The vorticity at which a superconducting ring nucleates in a non-uniform field

The linearized Ginzburg–Landau operator H = (−i∇ − A)² acts on the continuum ring 1/3 < r < 1, with ∂ψ/∂r = 0 at r = 1/3 and ∂ψ/∂r = 0 at r = 1. The field is B = 4r², in the hole too, so A_φ = r³. Which angular factor e^(imφ) has the lowest level E, and what is E?

Bounds are rounded outwards (lower ones down, upper ones up). Gaps come from the printed numbers.

The enclosed flux is Φ = r⁴ quanta, and sector m has the potential (m − Φ)²/r². Since 1/81 ≤ Φ ≤ 1, any m < 0 or m > 1 has a higher potential everywhere than the nearer of those two, and can't be lowest. Put r = 1/3 + (2/3)x and call the radial function f(x). For f > 0 obeying the boundary conditions, a sector's lowest level lies within the range of Hf/f (Barta). When its numerator and denominator are expanded in x^j(1 − x)^(n − j), with n the larger degree, Hf/f is a weighted mean of the ratios of their coefficients. Numerical solutions suggest separating the sectors at 1.

m = 0: Hf = [−(6561 + 13122x)f″ − 13122f′ + (4 + 56x + 336x² + 1120x³ + 2240x⁴ + 2688x⁵ + 1792x⁶ + 512x⁷)f]/(2916 + 5832x), with f′(1) = 0 and f′(0) = 0.
  f = 17 − 3x² + 2x³, f′ = −6x + 6x²,
  Hf/f = (19717 + 39842x − 115248x² + 9440x³ + 18592x⁴ + 21504x⁵ + 12992x⁶ + 2560x⁷ + 1024x⁹ + 512x¹⁰)/(24786 + 49572x − 4374x² − 5832x³ + 5832x⁴).
The ratios are 19717/24786 ≈ 0.80, 237012/297432 ≈ 0.80, 1130595/1557144 ≈ 0.73, 2887808/4718088 ≈ 0.61, 4345026/9211644 ≈ 0.47, 3866184/12159720 ≈ 0.32, 1823094/11028312 ≈ 0.17, 230688/6805944 ≈ 0.03, −127575/2742498 ≈ −0.05, −20412/653184 ≈ −0.03, 10935/69984 ≈ 0.16, all below 1.

m = 1: Hf = [−(6561 + 26244x + 26244x²)f″ − (13122 + 26244x)f′ + (25600 − 5120x − 15104x² − 18944x³ − 5888x⁴ + 7168x⁵ + 7168x⁶ + 4096x⁷ + 1024x⁸)f]/(2916 + 11664x + 11664x²).
  f = 4 + 5x² − 7x³ + 4x⁴ − x⁵, f′ = 10x − 21x² + 16x³ − 5x⁴,
  Hf/f = (18395 − 69289x + 302793x² + 17176x³ − 524979x⁴ + 324850x⁵ + 38272x⁶ + 16384x⁷ − 7424x⁸ + 2432x⁹ − 1024x¹⁰ + 1024x¹¹ − 512x¹³)/(5832 + 23328x + 30618x² + 18954x³ − 5832x⁴ − 18954x⁵ + 17496x⁶ − 5832x⁷).
The ratios are 18395/5832 ≈ 3.15, 169846/99144 ≈ 1.71, 906135/765450 ≈ 1.18, 4035795/3563352 ≈ 1.13, 14209241/11169738 ≈ 1.27, 35710114/24886602 ≈ 1.43, 62409570/40517820 ≈ 1.54, 76321962/48784680 ≈ 1.56, 65955033/43439652 ≈ 1.52, 40525758/28264788 ≈ 1.43, 17734383/13070970 ≈ 1.36, 5472603/4070736 ≈ 1.34, 1121931/765450 ≈ 1.47, 118098/65610 ≈ 1.80, all above 1.

So the ground state has m = 0. Polynomials fitted to flatten Hf/f about the numerical energies, checked exactly, for it and for m = 1, which lies about 1.23 higher:
degree | E ≥ | E ≤ | m = 1 level ≥ | ≤ | E's gap/splitting | seconds
3 | 0.15 | 0.57 | 0.1 | 4.3 | 0.34 | 0.008
4 | 0.22 | 0.35 | 0.6 | 2.6 | 0.11 | 0.009
6 | 0.2765 | 0.2807 | 1.38 | 1.66 | 0.0034 | 0.01
8 | 0.27849 | 0.27876 | 1.494 | 1.528 | 2.2e-4 | 0.02
11 | 0.2786259 | 0.2786314 | 1.5101 | 1.5113 | 4.5e-6 | 0.03

The candidate sectors' lowest levels are about 0.279 (m = 0) and 1.511 (m = 1). The commutator bound H ≥ B would claim 4/9, which is false here: it omits a boundary term.

The lowest sector as B is scaled:
factor | m | lower | upper
0.3 | 0 | 0.0252 | 0.0253
0.55 | 0 | 0.0848 | 0.0849
0.85 | 0 | 0.2018 | 0.2019
1 | 0 | 0.2786 | 0.2787
1.1 | 0 | 0.3364 | 0.3365